Closed-form bounds for a C₁₄H₁₂ hydrocarbon with two hexagons in the Hubbard model

The molecule is C₁₄H₁₂, with the SMILES C=Cc1cccc2cccc(C=C)c12. Its 14 carbons, numbered in that order, have one π orbital each, and the 15 bonds are 1–2–…–13, 3–14, 7–14 and 11–14. The Hamiltonian is H = −t Σ hᵢⱼ + U Σ nᵢ↑nᵢ↓, where hᵢⱼ = Σσ (c†ᵢσ cⱼσ + h.c.) hops along a bond. Here t = 1 and U = 4, so energies are in units of t.

We bracket E₀, the lowest energy of this finite lattice model with 14 π electrons, from the bond graph and its spectrum. Working figures are rounded, while bounds come from interval arithmetic.

Bounds are rounded outwards (lower ones down, upper ones up), and working figures to the nearest. Gaps and percentages come from the printed bounds, and a percentage after “at least” is rounded down.

The graph is bipartite, with the seven atoms 1, 3, 5, 7, 9, 11 and 13 on one sublattice and seven on the other, so by Lieb's theorem the ground state has spin 0. Its adjacency matrix A has no zero eigenvalues, and the eigenvalues are ±x, where y = x² solves y⁷ − 15y⁶ + 85y⁵ − 235y⁴ + 338y³ − 248y² + 83y − 9 = 0. So x = 2.4163, 1.8019, 1.5997, 1.2470, 1, 0.7761 and 0.4450. Dropping the repulsion gives E₀ ≥ −2Σx ≥ −18.573.

Langer and Mattis's bound splits H − 14 by spin, into two copies of Tσ + Σsᵢ(nᵢσ − ½), where Tσ is one spin's hopping and sᵢ = 2nᵢ,−σ − 1 = ±1 is conserved. With s the diagonal matrix of those signs, each is at least −½tr√(A² + 1 − (As + sA)). Changing sign on one sublattice reverses only the last term, so by concavity it can be dropped:
E₀ ≥ 14 − tr√(A² + 1) ≈ 14 − 2(2.6151 + 2.0608 + 1.8865 + 1.5984 + 1.4142 + 1.2658 + 1.0945) = −9.8706, and the certified bound is E₀ ≥ −9.871.

Counting closed walks avoids the eigenvalues. From tr A² = 30, Jensen's inequality gives E₀ ≥ 14 − 14√(15/7 + 1) ≥ −10.820. The graph has 15 bonds, 20 two-bond paths, 28 three-bond paths, four three-armed stars and two 6-cycles, so tr A⁴ = 2×15 + 4×20 = 110 and tr A⁶ = 2×15 + 12×20 + 6×28 + 12×4 + 12×2 = 510. The Gauss rule with these moments of y = x² has nodes at the roots of y² − 6y + 5, 1.000 and 5.000, with weights 10.000 and 4.000. It can only overestimate √(y + 1), whose fourth derivative is negative, so E₀ ≥ −9.941, which recovers 93% of the 0.949 that Jensen lost.

For upper bounds, let the two spins fill the negative levels of −A with opposite staggered potentials ±Δ. At Δ = 1.5, with ω = √(x² + Δ²), each eigenvalue ±x contributes −x²/ω to the hopping energy and Δ/ω to the total staggered moment.

x | eigenvalues | ω | x²/ω | Δ/ω
2.4163 | 2 | 2.844 | 2.053 | 0.527
1.8019 | 2 | 2.345 | 1.385 | 0.640
1.5997 | 2 | 2.193 | 1.167 | 0.684
1.2470 | 2 | 1.951 | 0.797 | 0.769
1.0000 | 2 | 1.803 | 0.555 | 0.832
0.7761 | 2 | 1.689 | 0.357 | 0.888
0.4450 | 2 | 1.565 | 0.127 | 0.958

The hopping energy is −12.882, and the moment per atom is m = 0.7569. Each atom's double occupancy is (1 − mᵢ²)/4, and uneven moments only lower the total, so this spin-density wave's repulsion is at most 14(1 − m²) ≈ 5.979, and E₀ ≤ −6.902. A self-consistent unrestricted determinant reaches −6.944, with |n↑ − n↓| = 0.87 (1, 13), 0.77 (2, 4, 6, 8, 10, 12), 0.76 (5, 9), 0.68 (3, 11, 14) and 0.67 (7) on the atoms in brackets.

The free determinant Φ can also be mixed with Σ(nᵢ↑ − ½)(nᵢ↓ − ½)Φ. Φ's bond orders pᵢⱼ = (sign A)ᵢⱼ are 0.901 (1–2), 0.422 (2–3), 0.651 (3–4), 0.518 (3–14), 0.624 (4–5), 0.711 (5–6), 0.551 (6–7) and 0.530 (7–14) up to symmetry. Before rounding, they have Σp⁴ = 3.022 over all pairs and Σp³ = 4.132 over bonds. By Wick's theorem the new state has norm² v = (14 + 2×3.022)/16 = 1.253, and lies (18.572 + 2×4.132)/(4v) = 5.354 above Φ. This two-state mixture has about −4.572 + 2.677 − √(2.677² + 16v), and gives E₀ ≤ −7.111.

A product of singlets puts the six-electron ground state on the hexagon {3, 4, 5, 6, 7, 14} (at most −3.6687) and the two-electron one on 1–2, 8–9, 10–11 and 12–13 (2 − √8 = −0.8284 each). The other five bonds average to zero, so E₀ ≤ −6.982.

With the two-state mixture, −9.871 ≤ E₀ ≤ −7.111, a gap of 39% of that state's binding energy from separate atoms. A matrix-product state of bond dimension 200 reaches −8.626, so at least 54% of that gap is on the upper side. Redoing the closed-form constructions at other U, with Δ retuned (to 0, the free determinant, for U ≤ 2), gives:

U | E₀ ≥ | ≤ spin-density wave | ≤ two-state mixture | ≤ product of singlets | gap to the best of these
0.5 | −16.930 | −16.822 | −16.880 | −14.337 | 0.30%
1 | −15.492 | −15.072 | −15.296 | −12.847 | 1.3%
2 | −13.136 | −11.572 | −12.384 | −10.353 | 6.1%
8 | −6.354 | −3.664 | 2.760 | −3.936 | 61%
16 | −3.562 | −1.863 | 21.999 | −2.045 | 74%